Casimir bounds for a Heisenberg magnet in a field on an infinite decorated chain of four sites per cell

Site i has spin sᵢ and spin vector Sᵢ (ħ = 1). H is the sum of h over all shifts of the site numbers by multiples of 4. Enclose the ground-state energy per cell, e₀, for
  (a) h = 2S₁·S₂ + 2S₂·S₃ − S₃·S₄ + 2S₃·S₆ + 2S₃·S₇ − S₄·S₅ − S₄·S₈ − 4(S₁ᶻ + S₂ᶻ + S₃ᶻ + S₄ᶻ), with all spins 1
  (b) h = −S₁·S₂ + S₂·S₃ + S₃·S₄ + 2S₃·S₆ − S₃·S₇ + 2S₄·S₅ + S₄·S₈ − 5(S₁ᶻ + S₂ᶻ + S₃ᶻ + S₄ᶻ), with spin 3/2 on sites 1 and 3; 1/2 on sites 2 and 4

Bounds are rounded outwards (lower ones down, upper ones up). Percentages come from the rounded numbers as printed.

(a) Giving each term its own lowest eigenvalue, e₀ ≥ −35. Larger blocks can do better, and the addition of angular momenta solves some of them. Translates of a term count as the same term.

If the spins of two groups of sites add up to p ≥ q, the scalar product of their spin vectors is at least −q(p + 1). Two groups of sites whose spins add up to p and q have, at total spin S, a scalar product of at least [S(S+1) − p(p+1) − q(q+1)]/2. When a block's field μ equals one of its allowed values of S, S(S+1)/2 − μS is least there. Allowing single bonds to take shares of the field, write h as the sum of the left sides in
  −S₃·S₄ ≥ −1
  −S₄·S₅ ≥ −1
  2(−S₄·S₈) ≥ −2
  2[S₁·S₂ − 2(S₁ + S₂)ᶻ] ≥ 2[(6 − 2·2)/2 − 4] = −6
  2S₆·S₃ ≥ −2·1·2 = −4
  2S₂·S₃ ≥ −4
  2[S₇·S₃ − (S₃ + S₇)ᶻ] ≥ 2[(2 − 2·2)/2 − 1] = −4
  S₈·S₄ − 2(S₄ + S₈)ᶻ ≥ (6 − 2·2)/2 − 4 = −3
The shared terms add up: −2 + 1 = −1 for S₄·S₈; −2·2 = −4 for S₁ᶻ, S₂ᶻ, S₃ᶻ; −1·4 = −4 for S₄ᶻ. So e₀ ≥ −25.

Allowing stars (a site with some of its neighbours), write h as the sum of the left sides in
  −S₃·S₄ ≥ −1
  −S₄·S₅ ≥ −1
  (17/9)(−S₄·S₈) ≥ −17/9
  S₆·(S₃ + S₅) − 2(S₃ + S₅ + S₆)ᶻ ≥ (6 − 2 − 6)/2 − 4 = −5
  S₂·(S₁ + S₃) − 2(S₁ + S₂ + S₃)ᶻ ≥ −5
  S₇·(S₃ + S₆ + S₁₀ + S₁₁) ≥ −1·5 = −5
  (4/9)[S₈·(S₄ + S₁₂) − 3(S₄ + S₈ + S₁₂)ᶻ] ≥ (4/9)[(12 − 2 − 6)/2 − 9] = −28/9
Here −17/9 + (4/9)·2 = −1 for S₄·S₈; 1 + 1 = 2 for S₃·S₆, S₁·S₂, S₂·S₃; −1·2 − 1·2 = −4 for S₂ᶻ, S₃ᶻ, S₁ᶻ; 1·2 = 2 for S₃·S₇; −(4/9)·9 = −4 for S₄ᶻ. So e₀ ≥ −22.

Over all pairs of a group with total spin S, Σ Sᵢ·Sⱼ = [S(S+1) − Σ sᵢ(sᵢ+1)]/2. Allowing fully connected groups, write h as the sum of the left sides in
  −S₃·S₄ ≥ −1
  (4/3)(−S₄·S₅) ≥ −4/3
  (5/3)(−S₄·S₈) ≥ −5/3
  (2/3)(−S₁ᶻ) ≥ −2/3
  2[S₁·S₂ − (S₁ + S₂)ᶻ] ≥ −4
  (1/3)[S₈·(S₄ + S₉ + S₁₂) − 4(S₄ + S₈ + S₉ + S₁₂)ᶻ] ≥ (1/3)[(20 − 2 − 12)/2 − 16] = −13/3
  2[S₃·S₆ + S₃·S₇ + S₆·S₇ − (S₃ + S₆ + S₇)ᶻ] ≥ 2[(2 − 3·2)/2 − 1] = −6
Here −4/3 + 1/3 = −1 for S₄·S₅; −5/3 + (1/3)·2 = −1 for S₄·S₈; −2/3 − 2 − (1/3)·4 = −4 for S₁ᶻ; −2 − 2 = −4 for S₂ᶻ; −(1/3)·12 = −4 for S₄ᶻ; −2·2 = −4 for S₃ᶻ. So e₀ ≥ −19. Allowing bipartite blocks (two groups with every bond between them) gains nothing.

For an upper bound, take the state, repeated every four sites, with
  S₆ and S₃ + S₅ (spin 2) coupled to spin 1 up, with scalar product −3 and ⟨S₃ᶻ⟩ = ⟨S₅ᶻ⟩ = 3/4, ⟨S₆ᶻ⟩ = −1/2
  S₄ᶻ = 1
In a group of sites at its largest spin p, Sᵢ acts as sᵢ/p times the group's spin, and an inner bond gives sᵢsⱼ. The moments follow from a rule: if spins p and q are coupled to total spin S with Sᶻ = S, the first has the mean z component [S(S+1) + p(p+1) − q(q+1)]/(2S + 2). A bond between separate factors of the state gives ⟨Sᵢᶻ⟩⟨Sⱼᶻ⟩. This gives ⟨h⟩ = 2·(−3/2) + 2·(−1/2)·(3/4) − 3/4 + 2·(−3/2) + 2·(3/4)·(3/4) − 3/4 − 1 − 4·2 = −129/8 = −16.125.

Hence −19 ≤ e₀ ≤ −16.125, a gap of 18% of the trial energy's depth below the spectrum's mean (at 0).

(b) Term by term, e₀ ≥ −125/4.

Allowing single bonds to take shares of the field, write h as the sum of the left sides in
  −S₁·S₂ ≥ −3/4
  −S₃·S₇ ≥ −9/4
  −S₁ᶻ ≥ −3/2
  2[S₅·S₄ − 2(S₄ + S₅)ᶻ] ≥ 2[(6 − 15/4 − 3/4)/2 − 4] = −13/2
  2[S₆·S₃ − 2(S₃ + S₆)ᶻ] ≥ 2[(6 − 3/4 − 15/4)/2 − 4] = −13/2
  (1/2)S₂·S₃ ≥ −(1/2)·(1/2)·(5/2) = −5/8
  (1/2)[S₂·S₃ − 2(S₂ + S₃)ᶻ] ≥ (1/2)[(6 − 3/4 − 15/4)/2 − 4] = −13/8
  S₃·S₄ ≥ −(1/2)·(5/2) = −5/4
  (1/2)S₈·S₄ ≥ −(1/2)·(1/2)·(3/2) = −3/8
  (1/2)[S₈·S₄ − (S₄ + S₈)ᶻ] ≥ (1/2)[(2 − 2·(3/4))/2 − 1] = −3/8
Here −1 − 2·2 = −5 for S₁ᶻ; −2·2 − (1/2)·2 = −5 for S₄ᶻ, S₂ᶻ, S₃ᶻ; 1/2 + 1/2 = 1 for S₂·S₃, S₄·S₈. So e₀ ≥ −87/4 = −21.75.

Allowing stars, write h as the sum of the left sides in
  −S₁·S₂ ≥ −3/4
  −S₃·S₇ ≥ −9/4
  (5/11)(−S₁ᶻ) ≥ −15/22
  (18/11)[S₅·S₄ − 2(S₄ + S₅)ᶻ] ≥ (18/11)[(6 − 15/4 − 3/4)/2 − 4] = −117/22
  (28/33)[S₆·S₃ − 2(S₃ + S₆)ᶻ] ≥ (28/33)[(6 − 3/4 − 15/4)/2 − 4] = −91/33
  (5/33)[S₂·S₃ − 2(S₂ + S₃)ᶻ] ≥ (5/33)[(6 − 3/4 − 15/4)/2 − 4] = −65/132
  (28/33)[S₃·(S₂ + S₆) − (3/2)(S₂ + S₃ + S₆)ᶻ] ≥ (28/33)[(15/4 − 15/4 − 2)/2 − 9/4] = −91/33
  (10/33)[S₃·(S₄ + S₆) − (3/2)(S₃ + S₄ + S₆)ᶻ] ≥ (10/33)[(15/4 − 15/4 − 2)/2 − 9/4] = −65/66
  (1/6)S₈·(S₄ + S₁₂) ≥ −(1/6)·(1/2)·2 = −1/6
  (4/11)[S₄·(S₃ + S₅) − (7/2)(S₃ + S₄ + S₅)ᶻ] ≥ (4/11)[(63/4 − 3/4 − 12)/2 − 49/4] = −43/11
  (1/3)S₈·(S₄ + S₇ + S₁₂) ≥ −(1/3)·(1/2)·(7/2) = −7/12
Here −5/11 − (18/11)·2 − (4/11)·(7/2) = −5 for S₁ᶻ; 18/11 + 4/11 = 2 for S₄·S₅; −(18/11)·2 − (10/33)·(3/2) − (4/11)·(7/2) = −5 for S₄ᶻ; 28/33 + 28/33 + 10/33 = 2 for S₃·S₆; −(28/33)·2 − (5/33)·2 − (28/33)·3 − (10/33)·(3/2) = −5 for S₂ᶻ; −(28/33)·2 − (5/33)·2 − (28/33)·(3/2) − (10/33)·(3/2) − (4/11)·(7/2) = −5 for S₃ᶻ; 5/33 + 28/33 = 1 for S₂·S₃; 10/33 + 4/11 + 1/3 = 1 for S₃·S₄; (1/6)·2 + (1/3)·2 = 1 for S₄·S₈. So e₀ ≥ −1363/66 ≥ −20.6516. Allowing fully connected groups gains nothing. Allowing bipartite blocks gains nothing.

For an upper bound, take the state, repeated every eight sites, with
  S₉ + S₁₀ + S₁₂ (spin 5/2) and S₈ coupled to spin 2 up, with scalar product −7/4 and ⟨S₈ᶻ⟩ = −1/3, ⟨S₉ᶻ⟩ = 7/5, ⟨S₁₀ᶻ⟩ = ⟨S₁₂ᶻ⟩ = 7/15
  S₃ᶻ = S₅ᶻ = S₇ᶻ = 3/2, S₆ᶻ = 1/2
Two cells give e₀ ≤ [−3/4 + (7/15)·(3/2) + (3/2)·(7/15) + 2·(3/2)·(1/2) − 9/4 + 2·(7/15)·(3/2) + (7/15)·(−1/3) − 3/4 + (1/2)·(3/2) + (3/2)·(−1/3) + 2·(3/2)·(7/15) − (3/2)·(3/2) + 2·(−21/20) − 7/20 − 5·7]/2 = −3389/180 ≤ −18.8277.

Hence −20.6516 ≤ e₀ ≤ −18.8277, a gap of 9.7% of the trial energy's depth below the spectrum's mean (at 0).